Sobolev-type inequalities for a Coulomb-plus-quartic potential in five dimensions

(a) A particle in five dimensions has H = −∇² + V with V = 2r⁴ − 6/r (ħ²/2m = 1). E₀ is its lowest energy with angular momentum ℓ = 1. Bound E₀ from below by integrals over the classically allowed region.
(b) As in (a), with ℓ = 2.
(c) As in (a), with ℓ = 3.

Bounds are rounded outwards (lower ones down, upper ones up), and integrals are rounded up. Gaps and percentages come from the rounded numbers as printed.

(a) Writing ψ = rYf(r), with Y a spherical harmonic, makes f a radial function in 7 dimensions, with ∇²f = f″ + 6f′/r and weight r⁶.

On the line, a well −v binds with energy at most κ², where κ^(2p − 1) = Cₚ∫vᵖ, C₁ = 1/2, C₂ = 3/16 and C₃ = 5/36 (Keller's sharp form of Sobolev's inequality). In the variable ln r, H ≥ μ says that the well r²(μ − V) binds with κ ≤ 5/2. V increases, so for μ = V(R) it is enough that Cₚ∫r^(2p − 1)(μ − V)ᵖ dr over (0, R) is at most (5/2)^(2p − 1).

With r = Rs, μ − V = a(1 − s⁴) + b(1/s − 1), where a = 2R⁴ and b = 6/R. Let Iₚ = ∫r^(2p − 1)(μ − V)ᵖ over (0, R).

I₁ = R²(a/3 + b/2) = 2R⁶/3 + 3R. At R = 1.1, with each term rounded up, that is at most 1.182 + 3.3 = 4.482, within the allowed 5, so E₀ ≥ 2·1.1⁴ − 6/1.1 > −2.53.

I₂ = R⁴(a²/12 + 11ab/84 + b²/12) = R¹²/3 + 11R⁷/7 + 3R². At R = 1.51, with each term rounded up, that is at most 46.84 + 28.13 + 6.85 = 81.82, within the allowed 250/3, so E₀ ≥ 2·1.51⁴ − 6/1.51 > 6.42.

I₃ = R⁶(8a³/315 + 68a²b/1365 + ab²/24 + b³/60) = 64R¹⁸/315 + 544R¹³/455 + 3R⁸ + 18R³/5. At R = 1.51, with each term rounded up, that is at most 338.5 + 253.7 + 81.1 + 12.4 = 685.7, within the allowed 5625/8, so E₀ ≥ 2·1.51⁴ − 6/1.51 > 6.42.

Upper bound. The mean energy of any trial state is at least E₀. The state f = e^(−a²r²/2) has ⟨rⁿ⁺²⟩/⟨rⁿ⟩ = (n + 7)/(2a²) and ⟨r⟩ = 16/(5√π·a), and kinetic energy 7a²/2. So ⟨H⟩ = 7a²/2 + 63/(2a⁴) − 32a/(5√π), which has a minimum near a = 1.72, and a = 17/10 gives E₀ ≤ 2023/200 + 315000/83521 − 272/(25√π) < 7.75.

So 6.42 ≤ E₀ ≤ 7.75, a gap of 13% of the kinetic energy (10.3). Numerically (uncertified) E₀ ≈ 7.724. On the same scale the lower bounds −2.53, 6.42 and 6.42 miss it by 100%, 13% and 13%, and the upper by 0.25%.

(b) Writing ψ = r²Yf(r), with Y a spherical harmonic, makes f a radial function in 9 dimensions, with ∇²f = f″ + 8f′/r and weight r⁸.

In the variable ln r, H ≥ μ says that the well r²(μ − V) binds with κ ≤ 7/2. V increases, so for μ = V(R) it is enough that Cₚ∫r^(2p − 1)(μ − V)ᵖ dr over (0, R) is at most (7/2)^(2p − 1).

With r = Rs, μ − V = a(1 − s⁴) + b(1/s − 1), where a = 2R⁴ and b = 6/R.

I₁ = R²(a/3 + b/2) = 2R⁶/3 + 3R. At R = 1.25, with each term rounded up, that is at most 2.544 + 3.75 = 6.294, within the allowed 7, so E₀ ≥ 2·1.25⁴ − 6/1.25 = 53/640 > 0.082.

I₂ = R⁴(a²/12 + 11ab/84 + b²/12) = R¹²/3 + 11R⁷/7 + 3R². At R = 1.67, with each term rounded up, that is at most 156.9 + 57 + 8.4 = 222.3, within the allowed 686/3, so E₀ ≥ 2·1.67⁴ − 6/1.67 > 11.963.

I₃ = R⁶(8a³/315 + 68a²b/1365 + ab²/24 + b³/60) = 64R¹⁸/315 + 544R¹³/455 + 3R⁸ + 18R³/5. At R = 1.685, with each term rounded up, that is at most 2436 + 1056 + 195 + 18 = 3705, within the allowed 151263/40, so E₀ ≥ 2·1.685⁴ − 6/1.685 > 12.561.

Upper bound. The state f = e^(−a²r²/2) has ⟨rⁿ⁺²⟩/⟨rⁿ⟩ = (n + 9)/(2a²) and ⟨r⟩ = 128/(35√π·a), and kinetic energy 9a²/2. So ⟨H⟩ = 9a²/2 + 99/(2a⁴) − 192a/(35√π), which has a minimum near a = 1.74, and a = 7/4 gives E₀ ≤ 441/32 + 12672/2401 − 48/(5√π) < 13.643.

So 12.561 ≤ E₀ ≤ 13.643, a gap of 8.0% of the kinetic energy (13.5). Numerically (uncertified) E₀ ≈ 13.6033. On the same scale the lower bounds 0.082, 11.963 and 12.561 miss it by 100%, 12% and 7.7%, and the upper by 0.29%.

(c) Writing ψ = r³Yf(r), with Y a spherical harmonic, makes f a radial function in 11 dimensions, with ∇²f = f″ + 10f′/r and weight r¹⁰.

In the variable ln r, H ≥ μ says that the well r²(μ − V) binds with κ ≤ 9/2. V increases, so for μ = V(R) it is enough that Cₚ∫r^(2p − 1)(μ − V)ᵖ dr over (0, R) is at most (9/2)^(2p − 1).

With r = Rs, μ − V = a(1 − s⁴) + b(1/s − 1), where a = 2R⁴ and b = 6/R.

I₁ = R²(a/3 + b/2) = 2R⁶/3 + 3R. At R = 1.35, with each term rounded up, that is at most 4.036 + 4.05 = 8.086, within the allowed 9, so E₀ ≥ 2·1.35⁴ − 6/1.35 > 2.198.

I₂ = R⁴(a²/12 + 11ab/84 + b²/12) = R¹²/3 + 11R⁷/7 + 3R². At R = 1.795, with each term rounded up, that is at most 373 + 94.4 + 9.7 = 477.1, within the allowed 486, so E₀ ≥ 2·1.795⁴ − 6/1.795 > 17.420.

I₃ = R⁶(8a³/315 + 68a²b/1365 + ab²/24 + b³/60) = 64R¹⁸/315 + 544R¹³/455 + 3R⁸ + 18R³/5. At R = 1.82, with each term rounded up, that is at most 9754 + 2875 + 362 + 22 = 13013, within the allowed 531441/40, so E₀ ≥ 2·1.82⁴ − 6/1.82 > 18.647.

Upper bound. The state f = e^(−a²r²/2) has ⟨rⁿ⁺²⟩/⟨rⁿ⟩ = (n + 11)/(2a²) and ⟨r⟩ = 256/(63√π·a), and kinetic energy 11a²/2. So ⟨H⟩ = 11a²/2 + 143/(2a⁴) − 512a/(105√π), which has a minimum near a = 1.77, and a = 7/4 gives E₀ ≤ 539/32 + 18304/2401 − 128/(15√π) < 19.653.

So 18.647 ≤ E₀ ≤ 19.653, a gap of 5.9% of the kinetic energy (17.1). Numerically (uncertified) E₀ ≈ 19.5883. On the same scale the lower bounds 2.198, 17.420 and 18.647 miss it by 102%, 13% and 5.5%, and the upper by 0.38%.